Proving the ground-state spin of a square of two-orbital ions with 11 electrons as Hund's coupling varies

The cluster has eight orbitals and 11 electrons, with model parameters in eV:
- ions A, C and D: orbitals a and b at ε = 0; U = 5, J = 0.8
- ion B: orbitals a and b at ε = 0; U = 5, J = 0.8
Each atom has Σ εᵢnᵢ + U Σ nᵢ↑nᵢ↓, plus Kanamori's (U − 5J/2)nᵢnⱼ − 2J Sᵢ·Sⱼ + J(c†ᵢ↑c†ᵢ↓cⱼ↓cⱼ↑ + h.c.) for each pair of its orbitals. The hopping −t Σσ (c†ᵢσ cⱼσ + h.c.) has t = 0.6 for A(a)–B(a), B(a)–C(a), C(a)–D(a) and A(a)–D(a).

Let H(λ) be this Hamiltonian with J multiplied by λ. E(S) is the finite model's lowest energy with 11 electrons and total spin S. Which spin is lowest at each point of 0.2 ≤ λ ≤ 0.8?

Lower bounds are rounded down (after a tiny safety margin that can shift even round values), intervals where the spin is proved are rounded inwards, and those that contain a crossing outwards. Percentages come from the printed intervals.

Values on a grid prove nothing in between, but each E is a minimum of functions linear in λ, and so is concave. It therefore lies above the chord through any two lower bounds, between their points, and below the straight line ⟨H(λ)⟩ of any one trial state, whose slope is that state's energy of the J terms per unit λ. The lower bounds below come from verified Cholesky factorizations (the numbers of multiplets are 1008 for S = 1/2 and 504 for S = 3/2; 2.4 s in all), and the lines from the lowest state at each point, rounded upwards.

λ | E(1/2) ≥ | line above E(1/2) | E(3/2) ≥ | line above E(3/2) | other spins ≥
0.2 | 45.6501 | 48.3512 − 13.5049λ | 45.6806 | 48.4384 − 13.7884λ | 45.9199
0.3 | 44.2941 | 48.3785 − 13.6144λ | 44.2950 | 48.4712 − 13.9203λ | 44.4799
0.31 | 44.1579 | 48.3817 − 13.6247λ | 44.1557 | 48.4748 − 13.9322λ | 44.3359
0.4 | 42.9073 | 48.5038 − 13.9909λ | 42.8973 | 48.5089 − 14.0287λ | 43.0399
0.5 | 41.5036 | 48.5447 − 14.0821λ | 41.4899 | 48.5482 − 14.1164λ | 41.5999
0.8 | 37.2460 | 48.6764 − 14.2878λ | 37.2259 | 48.6613 − 14.2941λ | 37.2799

The lines above E(3/2) from λ = 0.5 and 0.8 meet at λ ≈ 0.636466, at a height of 39.5636. The nearest rival chord, under E(1/2), is at 39.5669 there and clears both ends too, so S = 3/2 on that whole interval. Between λ = 0.2 and 0.3, the chord under E(3/2) minus the line 48.3512 − 13.5049λ above E(1/2) goes from 0.03038 to −0.00473, which gives S = 1/2 from 0.2 up to 0.286. Between λ = 0.31 and 0.3, the chord under E(1/2) minus the line 48.4748 − 13.9322λ above E(3/2) goes from 0.002082 to −0.00104, which gives S = 3/2 from 0.31 down to 0.30334. The points were chosen one at a time, each near the middle of a long stretch that was still open. Using every interval's chords and the lines from its two ends, they decide this much:

point added | proved | share of the range left open
0.2 and 0.8 | S = 1/2 on (0.2, 0.251); S = 3/2 on (0.731, 0.8) | 80%
0.5 | S = 1/2 on (0.2, 0.265); S = 3/2 on (0.454, 0.8) | 32%
0.4 | S = 1/2 on (0.2, 0.273); S = 3/2 on (0.369, 0.8) | 16%
0.3 | S = 1/2 on (0.2, 0.302); S = 3/2 on (0.32, 0.8) | 3.0%
0.31 | S = 1/2 on (0.2, 0.30259); S = 3/2 on (0.30334, 0.8) | 0.13%

The doublet and the quartet cross somewhere in 0.30259 ≤ λ ≤ 0.30334. At λ = 0.3 their lines' slopes are −13.6144 and −13.9203, so raising λ favours the quartet.